Bounds on the spin states of a linear bridge between formally e_g¹ and e_g² ions

The cluster has five orbitals and five electrons, with model parameters in eV:
- ions A and B: orbitals z² and x²−y² at ε = −7.5, with z² raised by 0.3; U = 6, J = 1
- ligand L: orbital z at ε = 0; no interaction
Each atom has Σ εᵢnᵢ + U Σ nᵢ↑nᵢ↓, plus Kanamori's (U − 5J/2)nᵢnⱼ − 2J Sᵢ·Sⱼ + J(c†ᵢ↑c†ᵢ↓cⱼ↓cⱼ↑ + h.c.) for each pair of its orbitals. The hopping −t Σσ (c†ᵢσ cⱼσ + h.c.) has t = 0.8 for A(z²)–L(z) and B(z²)–L(z).

E(S) is this finite model's lowest energy with total spin S, measured from −23.4 eV, the rounded minimum without hopping. Which spin is lowest, and how much of the Hilbert space does a proof need?

Bounds are rounded outwards (lower ones down, upper ones up, after a tiny safety margin that can shift even round values). Unless stated otherwise, differences and percentages come from the printed numbers, and those marked ≤ are rounded up.

Write n(s) for an atom with n electrons and spin s. The atomic multiplets used below are
- A and B: 1(1/2) at −7.5; 2(1) at −11.7; 2(0) at −9.7; 3(1/2) at −8.9
- L: 0 for any filling

Sort the states of spin S into classes by the multiplet on each atom, merging classes that differ by a symmetry of the bond pattern. If a state's parts have lengths xₖ, then ⟨H⟩ ≥ Σ fₖxₖ² − 2Σ τₖₗxₖxₗ, where fₖ is class k's atomic energy and τₖₗ, for l < k, is the norm of the hopping between two classes. So this comparison matrix's lowest eigenvalue bounds E(S) from below. H also conserves the parity of the electron count in each of {A(z²), L(z), B(z²)}, A(x²−y²) and B(x²−y²), so each parity sector can have its own matrix, and E(S) is at least the least of their bounds. Numerically a lowest state lies in (odd, odd, odd) for S = 1/2, 3/2 and 5/2. There the matrix has eight classes for S = 1/2, five classes for S = 3/2 and one class for S = 5/2.

class | A L B | f | τ to earlier rows, S = 1/2 | τ to earlier rows, S = 3/2 | τ to earlier rows, S = 5/2 | x² at the bound, S = 3/2 | true weight
1 | 2(1) 1(1/2) 2(1) | 0 | – | – | – | 0.803 | 0.803
2 | 2(1) 1(1/2) 2(0) | 2 | – | – | no such state | 0.014 | 0.014
3 | 3(1/2) 0(0) 2(1) | 2.8 | 1.13 to 1, 0.566 to 2 | 1.26 to 1, 0.566 to 2 | no such state | 0.118 | 0.118
4 | 2(0) 1(1/2) 2(0) | 4 | – | no such state | no such state | – | –
5 | 2(1) 2(0) 1(1/2) | 4.2 | 1.13 to 1, 0.566 to 2 | 1.26 to 1, 0.566 to 2 | no such state | 0.061 | 0.061
6 | 3(1/2) 0(0) 2(0) | 4.8 | 0.980 to 2, 0.800 to 4 | no such state | no such state | – | –
7 | 2(0) 2(0) 1(1/2) | 6.2 | 0.980 to 2, 0.800 to 4 | no such state | no such state | – | –
8 | 3(1/2) 1(1/2) 1(1/2) | 7 | 0.800 to 3, 0.800 to 5, 0.800 to 6, 0.800 to 7 | 0.800 to 3, 0.800 to 5 | no such state | 0.004 | 0.004

With their entries unrounded, the matrices' lowest eigenvalues are at least −0.7070, −0.8350 and −0.0001. Next, keep all states below a cut in f. Alone they give an upper bound. Keeping their coupling to the rest, whose own block is replaced by floors from its comparison matrix, gives a lower bound. For S = 3/2 the cuts keep 2, 10, 16 and 24 of 24 states. The last row is a verified diagonalization, and the others took 0.2 s in all.

method | E(1/2) | E(3/2) | E(5/2)
classes by charge alone | ≥ −1.000 | ≥ −0.965 | ≥ −0.001
classes by multiplet | ≥ −0.707 | ≥ −0.835 | ≥ −0.001
classes by multiplet and parity | ≥ −0.707 | ≥ −0.835 | ≥ −0.001
cut at 1 eV | [−0.707, 0.001] | [−0.835, 0.001] | [−0.001, 0.001]
cut at 3 eV | [−0.707, −0.415] | [−0.835, −0.503] | [−0.001, 0.001]
cut at 6 eV | [−0.698, −0.673] | [−0.835, −0.807] | [−0.001, 0.001]
cut at 10 eV | [−0.697, −0.696] | [−0.835, −0.834] | [−0.001, 0.001]
all states | [−0.6969, −0.6968] | [−0.8350, −0.8349] | [−0.0001, 0.0001]

For S = 3/2 the multiplet bound in the sector shown is tight to 10⁻⁶ eV before rounding. The ground state is a quartet, and the doublet is 138.0 to 138.2 meV higher. Given its upper bound, the rows down to classes by multiplet already exclude the other spins shown.

With every hopping scaled, the bound by multiplet and parity and a numerical eigenvector give these brackets.

factor | E(1/2) | E(3/2) | E(5/2) | width/|E(3/2)|
0.25 | [−0.04737, −0.04732] | [−0.05899, −0.05898] | [−0.00001, 0.00001] | ≤0.02%
0.5 | [−0.18657, −0.18593] | [−0.22974, −0.22973] | [−0.00001, 0.00001] | ≤0.01%
1.5 | [−1.480, −1.433] | [−1.65956, −1.65955] | [−0.00001, 0.00001] | ≤0.01%
2 | [−2.426, −2.307] | [−2.59782, −2.59781] | [−0.00001, 0.00001] | ≤0.01%